Building Bazley's bound for ¹Σ⁺ and ³Σ⁺ in two electrons on three charges 3/4 (line with spacings R and 5R/4, R = 4 bohr)

Two electrons move in the continuum around fixed point charges: X(1), X(2) and X(3) lie on a line in that order, with spacings R and 5R/4, where R = 4. In atomic units Ĥ = h₁ + h₂ + 1/r₁₂, with h = −∇²/2 − (3/4)/r_X(1) − (3/4)/r_X(2) − (3/4)/r_X(3). Energies omit the Coulomb energy among the centres, (9/16)/4 + (9/16)/5 + (9/16)/9 ≈ 0.316. The point group is C∞v, of whose rotations about the z axis only multiples of 45° are used to sort the states. In each of the sectors ¹Σ⁺ (totally symmetric) and ³Σ⁺, the levels are E₀ ≤ E₁ ≤ …, with each multiplet counted once. Which configurations carry the lower bound on E₀?

Bounds are rounded outwards (lower ones down, upper ones up), and M's diagonal is rounded up with a margin. Gaps and percentages come from the printed numbers.

The states of h below −0.163 are counted by the eigenvalues above 1 of its Birman–Schwinger kernel. Expanding that in 1155 Sturmians, with a bound on the rest, shows that eigenvalue number 18 is at most 0.969, so there are only 17: 7×σ + 4×π + δ. Gaussian orbitals |i⟩ approximate those, and 5×σ + 3×π + δ more, marked °, allow for correlation. Bounds on their residuals prove h ≥ Σ eᵢ|i⟩⟨i| − 0.163(1 − P), where P projects on all 30. These are the main ones used below, with their radius about the centre of charge, their mean inverse distance from each kind of centre (which shows where they sit) and their e:

orbital | √⟨r²⟩ | ⟨1/r_X(1)⟩ | ⟨1/r_X(2)⟩ | ⟨1/r_X(3)⟩ | e
1σ | 2.83 | 0.36 | 0.65 | 0.19 | −0.6366
2σ | 4.58 | 0.41 | 0.27 | 0.44 | −0.5316
3σ | 4.62 | 0.39 | 0.38 | 0.45 | −0.4828
1π | 4.66 | 0.21 | 0.28 | 0.17 | −0.3285
4σ | 6.0 | 0.17 | 0.25 | 0.19 | −0.2710
5σ | 6.2 | 0.23 | 0.24 | 0.22 | −0.2435
8σ° | 6.1 | 0.26 | 0.42 | 0.25 | −0.1389
9σ° | 6.8 | 0.21 | 0.28 | 0.22 | −0.1197

Without repulsion a configuration has its bare energy, the sum of its e. A state with an electron outside P is only known to lie above −0.6366 − 0.163 = −0.7996, a ceiling on every bound from these orbitals. Bazley's projection restores part of the repulsion: by Cauchy–Schwarz, 1/r₁₂ is at least the operator that is (Q r₁₂ Q)⁻¹ on a set Q of configurations and 0 elsewhere, so that replacement lowers every level. A bound is set either by an eigenvalue of the matrix inside Q or by something left outside. Q starts from the lowest configuration. Each later step adds the lowest one outside if that holds the bound down, and otherwise the one that gains most at that step. The first few give a certificate: with their bare energies D on a diagonal and a rounded matrix M ≥ Q r₁₂ Q, completing squares in D + M⁻¹ − x leaves as many negative ones as there are eigenvalues below x. That is done with the exact M⁻¹ and shown rounded, without terms under 0.0005, and rounding M and x can leave it a little below the table's row for the same configurations. The conclusions use each table's last row, and not these short certificates.

¹Σ⁺ has 12·13/2 (σ⊗σ) + 7·8/2 (π⊗π) + 2·3/2 (δ⊗δ) = 109 configurations. From above, 256 correlated Gaussians give −1.0048, which leaves 0.2684 to recover from bare (1σ)².

added to Q | its bare energy | bound set by | E₀ ≥ | recovered
(1σ)² | −0.6366 − 0.6366 = −1.2732 | 1σ 2σ | −1.1682 | 39.1%
1σ 2σ | −0.6366 − 0.5316 = −1.1682 | 1σ 3σ | −1.1194 | 57.3%
1σ 3σ | −0.6366 − 0.4828 = −1.1194 | (2σ)² | −1.0632 | 78.2%
(2σ)² | −0.5316 − 0.5316 = −1.0632 | 2σ 3σ | −1.0144 | 96.4%
2σ 3σ | −0.5316 − 0.4828 = −1.0144 | Q's matrix | −1.0096 | 98.2%
(1π)² | −0.3285 − 0.3285 = −0.6570 | Q's matrix | −1.0090 | 98.4%
1σ 8σ° | −0.6366 − 0.1389 = −0.7755 | Q's matrix | −1.0085 | 98.6%
1σ 4σ | −0.6366 − 0.2710 = −0.9076 | Q's matrix | −1.0081 | 98.8%
all 109 |  | Q's matrix | −1.0064 | 99.4%

For the first five, with x = −1.011:

rows of M | rows of M⁻¹, to four decimals | diagonal of D + M⁻¹ − x
3.35  −0.15  0.97  −0.73  −0.36 | 0.3244  −0.0016  −0.0594  0.0233  0.0341 | 0.0622
−0.15  4.32  −1.22  0.42  −0.78 | −0.0016  0.2607  0.0658  −0.0022  0.0580 | 0.1035
0.97  −1.22  4.72  −1.68  0.09 | −0.0594  0.0658  0.2650  0.0670  −0.0023 | 0.1566
−0.73  0.42  −1.68  5.59  0.21 | 0.0233  −0.0022  0.0670  0.2027  −0.0123 | 0.1505
−0.36  −0.78  0.09  0.21  3.40 | 0.0341  0.0580  −0.0023  −0.0123  0.3119 | 0.3085

The quadratic form is about 0.308(v₅ + 0.111v₁ + 0.188v₂ − 0.008v₃ − 0.040v₄)² + 0.157(v₃ − 0.378v₁ + 0.423v₂ + 0.427v₄)² + 0.121(v₄ + 0.412v₁ − 0.232v₂)² + 0.0580(v₂ + 0.493v₁)² + 0.0014v₁². Outside Q nothing is below (3σ)² at −0.9656, so E₀ ≥ −1.011, against the table's −1.0096. Ignoring everything outside Q, (1σ)² alone, with its own ⟨r₁₂⟩, would give the false −1.2732 + 1/3.325 ≈ −0.972. Using only M's diagonal would give −0.975, which is 0.0298 above the upper bound.

³Σ⁺ has 12·11/2 (σ⊗σ) + 7·6/2 (π⊗π) + 2·1/2 (δ⊗δ) = 88 configurations. From above, 256 correlated Gaussians give −0.9972, which leaves 0.1710 to recover from bare 1σ 2σ.

added to Q | its bare energy | bound set by | E₀ ≥ | recovered
1σ 2σ | −0.6366 − 0.5316 = −1.1682 | 1σ 3σ | −1.1194 | 28.5%
1σ 3σ | −0.6366 − 0.4828 = −1.1194 | 2σ 3σ | −1.0144 | 89.9%
2σ 3σ | −0.5316 − 0.4828 = −1.0144 | Q's matrix | −1.0007 | 98.0%
1σ 5σ | −0.6366 − 0.2435 = −0.8801 | Q's matrix | −0.9998 | 98.5%
1σ 9σ° | −0.6366 − 0.1197 = −0.7563 | Q's matrix | −0.9996 | 98.6%
3σ 5σ | −0.4828 − 0.2435 = −0.7263 | Q's matrix | −0.9993 | 98.8%
3σ 9σ° | −0.4828 − 0.1197 = −0.6025 | Q's matrix | −0.9992 | 98.8%
all 88 |  | Q's matrix | −0.9980 | 99.5%

For the first four, with x = −1.001:

rows of M | rows of M⁻¹, to four decimals | diagonal of D + M⁻¹ − x
5.77  −0.71  −1.60  −0.62 | 0.1875  0.0204  0.0362  0.0151 | 0.0203
−0.71  5.28  0.52  0.43 | 0.0204  0.1938  −0.0082  −0.0108 | 0.0754
−1.60  0.52  7.84  0.35 | 0.0362  −0.0082  0.1356  −0.0034 | 0.1222
−0.62  0.43  0.35  6.27 | 0.0151  −0.0108  −0.0034  0.1619 | 0.2828

The quadratic form is about 0.283(v₄ + 0.053v₁ − 0.038v₂ − 0.012v₃)² + 0.122(v₃ + 0.298v₁ − 0.068v₂)² + 0.0744(v₂ + 0.315v₁)² + 0.0012v₁². Outside Q nothing is below 1σ 4σ at −0.9076, so E₀ ≥ −1.001, against the table's −0.9998. Ignoring everything outside Q, 1σ 2σ alone, with its own ⟨r₁₂⟩, would give the false −1.1682 + 1/5.762 ≈ −0.995. Using only M's diagonal would give −0.995, which is 0.0022 above the upper bound.

Taking out of the full Q every configuration with an orbital of one symmetry lowers the bounds by:

orbitals | ¹Σ⁺ | ³Σ⁺
σ | 0.2668 (to bare (1σ)²) | 0.1702 (to bare 1σ 2σ)
π | 0.0012 | 0.0004
δ | under 0.0001 | under 0.0001

The full bounds took 23 s. In the vector that attains each (uncertified), the slack comes from the projected repulsion and from replacing h by e. Those two parts reach from the unrounded bound up to that vector's own true energy, and so need not add up to the gap to the Gaussians' upper bound. That gap is also given relative to the ionization energy (the ion's ground energy, from a separate trial function, less this level's upper bound: −0.636 + 1.004 = 0.368 for ¹Σ⁺, −0.636 + 0.997 = 0.361 for ³Σ⁺).

sector | leading weights | true − projected repulsion | ⟨h₁ + h₂⟩ − bare | gap
¹Σ⁺ | (1σ)² 0.404, 1σ 3σ 0.317, (2σ)² 0.141 | 0.1724 − 0.1710 = 0.0014 | 0.0005 | 0.0016 (0.43%)
³Σ⁺ | 1σ 2σ 0.807, 2σ 3σ 0.097, 1σ 3σ 0.087 | 0.1489 − 0.1484 = 0.0005 | 0.0004 | 0.0008 (0.22%)